Contact wells on a network of wires

(a) A network has the vertices A, B, C, wires of lengths AB = 1 and AC = 2, and two infinite leads at A and one infinite lead at C. A continuous ψ on it has the energy ∫ψ′² − Σgᵢψ(i)², with g = (1, −1/2, 1/2) at the vertices. Enclose the lowest energy E₀.
(b) As in (a), with g = (1, −1/2, 3/2).
(c) As in (a), with g = (1, −1/2, 3).

Bounds are rounded outwards (lower ones down, upper ones up). Gaps and percentages come from the rounded numbers as printed.

(a) At fixed values v on the wells, the least ∫(ψ′² + κ²ψ²) is κv·Mv. A stretch of length L adds coth κL to M's diagonal at both ends and −1/sinh κL between them, and a half-line adds 1. So E₀ ≥ −κ² exactly when κM − diag g ≥ 0, and as no off-diagonal entry is positive it is enough that κ(Mv)ᵢ ≥ gᵢvᵢ for one positive v. Rational e^κ makes M rational.

κ = ln(7/5) gives (coth, 1/sinh) = (37/12, 35/12) for L = 1 and (1513/888, 1225/888) for L = 2. With v = (3, 2, 4),
  (2667/296) ln(7/5) ≥ 3, as (Mv)₁ = 6027/296 − 35/6 − 1225/222 = 2667/296
  −(31/12) ln(7/5) ≥ −1, as (Mv)₂ = −35/4 + 37/6 = −31/12
  (5929/888) ln(7/5) ≥ 2, as (Mv)₃ = −1225/296 + 2401/222 = 5929/888
so E₀ ≥ −ln²(7/5) > −0.1133.

κ = ln(4/3) gives (coth, 1/sinh) = (25/7, 24/7) for L = 1 and (337/175, 288/175) for L = 2. Then v = (2, 1, 2) has Mv = (1448/175, −23/7, 64/25), and κv·Mv = (2896/175 − 23/7 + 128/25) ln(4/3) < 4 − 1/2 + 2 = Σgv². So E₀ ≤ −ln²(4/3) < −0.0827.

So −0.1133 ≤ E₀ ≤ −0.0827, a gap of 31% of |E₀|. Numerically (uncertified) E₀ ≈ −0.09716. On the same scale the lower bound misses it by 17%, and the upper by 15%.

(b) κ = ln(11/5) gives (coth, 1/sinh) = (73/48, 55/48) for L = 1 and (7633/7008, 3025/7008) for L = 2. With v = (1, 1, 3),
  (7601/3504) ln(11/5) ≥ 1, as (Mv)₁ = 10769/2336 − 55/48 − 3025/2336 = 7601/3504
  (3/8) ln(11/5) ≥ −1/2, as (Mv)₂ = −55/48 + 73/48 = 3/8
  (20449/3504) ln(11/5) ≥ 9/2, as (Mv)₃ = −3025/7008 + 14641/2336 = 20449/3504
so E₀ ≥ −ln²(11/5) > −0.622.

κ = ln 2 gives (coth, 1/sinh) = (5/3, 4/3) for L = 1 and (17/15, 8/15) for L = 2. Then v = (0, 0, 1) has Mv = (−8/15, 0, 32/15), and κv·Mv = (32/15) ln 2 < 3/2 = Σgv². So E₀ ≤ −ln²2 < −0.480.

So −0.622 ≤ E₀ ≤ −0.480, a gap of 26% of |E₀|. Numerically (uncertified) E₀ ≈ −0.5498. On the same scale the lower bound misses it by 13%, and the upper by 13%.

(c) κ = ln(9/2) gives (coth, 1/sinh) = (85/77, 36/77) for L = 1 and (6577/6545, 648/6545) for L = 2. With v = (1, 1, 10),
  (17352/6545) ln(9/2) ≥ 1, as (Mv)₁ = 26892/6545 − 36/77 − 1296/1309 = 17352/6545
  (7/11) ln(9/2) ≥ −1/2, as (Mv)₂ = −36/77 + 85/77 = 7/11
  (130572/6545) ln(9/2) ≥ 30, as (Mv)₃ = −648/6545 + 26244/1309 = 130572/6545
so E₀ ≥ −ln²(9/2) > −2.263.

κ = ln 4 gives (coth, 1/sinh) = (17/15, 8/15) for L = 1 and (257/255, 32/255) for L = 2. Then v = (0, 0, 1) has Mv = (−32/255, 0, 512/255), and κv·Mv = (512/255) ln 4 < 3 = Σgv². So E₀ ≤ −ln²4 < −1.921.

So −2.263 ≤ E₀ ≤ −1.921, a gap of 15% of |E₀|. Numerically (uncertified) E₀ ≈ −2.2456. On the same scale the lower bound misses it by 0.77%, and the upper by 14%.